Rotating before bounding: eight Majorana fermions with five couplings

The γᵢ are Hermitian, with γᵢγⱼ + γⱼγᵢ = 2δᵢⱼ, and act on 16 states, of both fermion parities. A string is a Hermitian product such as iγ₁γ₂, and squares to 1. Enclose the lowest eigenvalue E₀ of
  (a) H = −3iγ₄γ₈ − γ₁γ₃γ₄γ₅ + γ₁γ₃γ₆γ₈ − γ₂γ₄γ₅γ₆ − γ₃γ₅γ₆γ₇
  (b) H = −2iγ₄γ₈ − 2γ₁γ₃γ₄γ₅ + 2γ₁γ₃γ₆γ₈ − γ₂γ₄γ₅γ₆ − 2γ₃γ₅γ₆γ₇
  (c) H = −2iγ₄γ₈ + 3γ₁γ₃γ₄γ₅ − 2γ₁γ₃γ₆γ₈ + 2γ₂γ₄γ₅γ₆ + 3γ₃γ₅γ₆γ₇

Bounds, including intermediate ones, are rounded outwards (lower ones down, upper ones up). Percentages come from the rounded numbers as printed.

(a) A sum Σ aP of mutually anticommuting strings squares to Σ a², so it is at least −√(Σ a²). Splitting the terms into such groups,
  −γ₂γ₄γ₅γ₆ − 3iγ₄γ₈ + γ₁γ₃γ₆γ₈ ≥ −√(1 + 9 + 1) = −√11
  −γ₁γ₃γ₄γ₅ − γ₃γ₅γ₆γ₇ ≥ −2 (term by term)
and E₀ ≥ −2 − √11 ≥ −5.3167.

A unitary U = exp(iθG/2) keeps the spectrum but changes this bound, so G and θ can be chosen to improve it. A string P that anticommutes with G becomes U†PU = cP + i·sPG, where c = cos θ and s = sin θ. G = γ₁γ₃γ₅γ₈ with c = 0.96, s = −0.28 sends
  −3iγ₄γ₈ → −(72i/25)γ₄γ₈ + 0.84γ₁γ₃γ₄γ₅, −γ₁γ₃γ₄γ₅ → −0.96γ₁γ₃γ₄γ₅ − (7i/25)γ₄γ₈, γ₁γ₃γ₆γ₈ → 0.96γ₁γ₃γ₆γ₈ + (7i/25)γ₅γ₆, −γ₂γ₄γ₅γ₆ → −0.96γ₂γ₄γ₅γ₆ + (7i/25)γ₁γ₂γ₃γ₄γ₆γ₈
and gives H′ = −(79i/25)γ₄γ₈ − 0.12γ₁γ₃γ₄γ₅ + 0.96γ₁γ₃γ₆γ₈ + (7i/25)γ₅γ₆ − 0.96γ₂γ₄γ₅γ₆ + (7i/25)γ₁γ₂γ₃γ₄γ₆γ₈ − γ₃γ₅γ₆γ₇.

Grouping again,
  −0.12γ₁γ₃γ₄γ₅ + (7i/25)γ₅γ₆ + (7i/25)γ₁γ₂γ₃γ₄γ₆γ₈ ≥ −0.414
  −0.96γ₂γ₄γ₅γ₆ − (79i/25)γ₄γ₈ + 0.96γ₁γ₃γ₆γ₈ ≥ −3.44
  −γ₃γ₅γ₆γ₇ ≥ −1
so E₀ ≥ −4.854.

For an upper bound, use the original H and start from the uniform mixture with γ₁γ₃γ₄γ₅ = γ₃γ₅γ₆γ₇ = 1, γ₁γ₃γ₆γ₈ = −1. Apply U in turn for
  G = γ₁γ₃γ₅γ₈, c₁ = 3/5, s₁ = 4/5
  G = iγ₁γ₂γ₃γ₄γ₅γ₈, c₂ = 21/29, s₂ = −20/29
Only products of the fixed strings have nonzero means in the starting state, so ⟨iγ₄γ₈⟩ = s₁ = 4/5, ⟨γ₁γ₃γ₄γ₅⟩ = c₁ = 3/5, ⟨γ₁γ₃γ₆γ₈⟩ = −c₁c₂ = −63/145, ⟨γ₂γ₄γ₅γ₆⟩ = −c₁s₂ = 12/29, ⟨γ₃γ₅γ₆γ₇⟩ = 1. This gives ⟨H⟩ = −3·(4/5) − 3/5 − 63/145 − 12/29 − 1 = −703/145 ≤ −4.8482.

Hence −4.854 ≤ E₀ ≤ −4.8482, a gap of 0.12% of the trial energy's depth below the spectrum's mean (at 0). Numerically (uncertified) E₀ ≈ −4.85077, so the lower bound has 56% of the slack.

(b) Grouping the terms,
  −γ₂γ₄γ₅γ₆ − 2iγ₄γ₈ + 2γ₁γ₃γ₆γ₈ ≥ −√(1 + 4 + 4) = −3
  −2γ₁γ₃γ₄γ₅ − 2γ₃γ₅γ₆γ₇ ≥ −4 (term by term)
and E₀ ≥ −7.

G = γ₁γ₃γ₅γ₈ with c = 0.6, s = 0.8 sends
  −2iγ₄γ₈ → −(6i/5)γ₄γ₈ − 1.6γ₁γ₃γ₄γ₅, −2γ₁γ₃γ₄γ₅ → −1.2γ₁γ₃γ₄γ₅ + (8i/5)γ₄γ₈, 2γ₁γ₃γ₆γ₈ → 1.2γ₁γ₃γ₆γ₈ − (8i/5)γ₅γ₆, −γ₂γ₄γ₅γ₆ → −0.6γ₂γ₄γ₅γ₆ − (4i/5)γ₁γ₂γ₃γ₄γ₆γ₈
and gives H′ = (2i/5)γ₄γ₈ − 2.8γ₁γ₃γ₄γ₅ + 1.2γ₁γ₃γ₆γ₈ − (8i/5)γ₅γ₆ − 0.6γ₂γ₄γ₅γ₆ − (4i/5)γ₁γ₂γ₃γ₄γ₆γ₈ − 2γ₃γ₅γ₆γ₇.

Grouping again,
  −2.8γ₁γ₃γ₄γ₅ − (8i/5)γ₅γ₆ − (4i/5)γ₁γ₂γ₃γ₄γ₆γ₈ ≥ −3.323
  −0.6γ₂γ₄γ₅γ₆ + (2i/5)γ₄γ₈ + 1.2γ₁γ₃γ₆γ₈ ≥ −1.4
  −2γ₃γ₅γ₆γ₇ ≥ −2
so E₀ ≥ −6.723.

For an upper bound, use the original H and start from the uniform mixture with γ₁γ₃γ₄γ₅ = γ₃γ₅γ₆γ₇ = 1, γ₁γ₃γ₆γ₈ = −1. Apply U in turn for
  G = γ₁γ₃γ₅γ₈, c₁ = 15/17, s₁ = 8/17
  G = iγ₁γ₂γ₃γ₄γ₅γ₈, c₂ = 15/17, s₂ = −8/17
Then ⟨iγ₄γ₈⟩ = s₁ = 8/17, ⟨γ₁γ₃γ₄γ₅⟩ = c₁ = 15/17, ⟨γ₁γ₃γ₆γ₈⟩ = −c₁c₂ = −225/289, ⟨γ₂γ₄γ₅γ₆⟩ = −c₁s₂ = 120/289, ⟨γ₃γ₅γ₆γ₇⟩ = 1. This gives ⟨H⟩ = −2·(8/17) − 2·(15/17) + 2·(−225/289) − 120/289 − 2 = −1930/289 ≤ −6.6782.

Hence −6.723 ≤ E₀ ≤ −6.6782, a gap of 0.67% of the trial energy's depth below the spectrum's mean (at 0). Numerically E₀ ≈ −6.6845, so the lower bound has 86% of the slack.

(c) Grouping the terms,
  3γ₁γ₃γ₄γ₅ − 2iγ₄γ₈ ≥ −√(9 + 4) = −√13
  2γ₂γ₄γ₅γ₆ − 2γ₁γ₃γ₆γ₈ ≥ −√(4 + 4) = −2√2
  3γ₃γ₅γ₆γ₇ ≥ −3
and E₀ ≥ −3 − 2√2 − √13 ≥ −9.4340.

G = γ₁γ₃γ₅γ₈ with c = 0.6, s = −0.8 sends
  −2iγ₄γ₈ → −(6i/5)γ₄γ₈ + 1.6γ₁γ₃γ₄γ₅, 3γ₁γ₃γ₄γ₅ → 1.8γ₁γ₃γ₄γ₅ + (12i/5)γ₄γ₈, −2γ₁γ₃γ₆γ₈ → −1.2γ₁γ₃γ₆γ₈ − (8i/5)γ₅γ₆, 2γ₂γ₄γ₅γ₆ → 1.2γ₂γ₄γ₅γ₆ − (8i/5)γ₁γ₂γ₃γ₄γ₆γ₈
and gives H′ = (6i/5)γ₄γ₈ + 3.4γ₁γ₃γ₄γ₅ − 1.2γ₁γ₃γ₆γ₈ − (8i/5)γ₅γ₆ + 1.2γ₂γ₄γ₅γ₆ − (8i/5)γ₁γ₂γ₃γ₄γ₆γ₈ + 3γ₃γ₅γ₆γ₇.

Grouping again,
  3.4γ₁γ₃γ₄γ₅ − (8i/5)γ₅γ₆ − (8i/5)γ₁γ₂γ₃γ₄γ₆γ₈ ≥ −4.085
  1.2γ₂γ₄γ₅γ₆ + (6i/5)γ₄γ₈ − 1.2γ₁γ₃γ₆γ₈ ≥ −2.079
  3γ₃γ₅γ₆γ₇ ≥ −3
so E₀ ≥ −9.164.

For an upper bound, use the original H and start from the uniform mixture with γ₁γ₃γ₄γ₅ = γ₂γ₄γ₅γ₆ = γ₃γ₅γ₆γ₇ = −1. Apply U in turn for
  G = iγ₁γ₂γ₃γ₄γ₅γ₈, c₁ = 21/29, s₁ = 20/29
  G = γ₁γ₃γ₅γ₈, c₂ = 24/25, s₂ = −7/25
Then ⟨iγ₄γ₈⟩ = −s₂ = 7/25, ⟨γ₁γ₃γ₄γ₅⟩ = −c₂ = −24/25, ⟨γ₁γ₃γ₆γ₈⟩ = s₁c₂ = 96/145, ⟨γ₂γ₄γ₅γ₆⟩ = −c₁c₂ = −504/725, ⟨γ₃γ₅γ₆γ₇⟩ = −1. This gives ⟨H⟩ = −2·(7/25) + 3·(−24/25) − 2·(96/145) + 2·(−504/725) + 3·(−1) = −6637/725 ≤ −9.1544.

Hence −9.164 ≤ E₀ ≤ −9.1544, a gap of 0.10% of the trial energy's depth below the spectrum's mean (at 0). Numerically E₀ ≈ −9.16203, so the upper bound has 79% of the slack.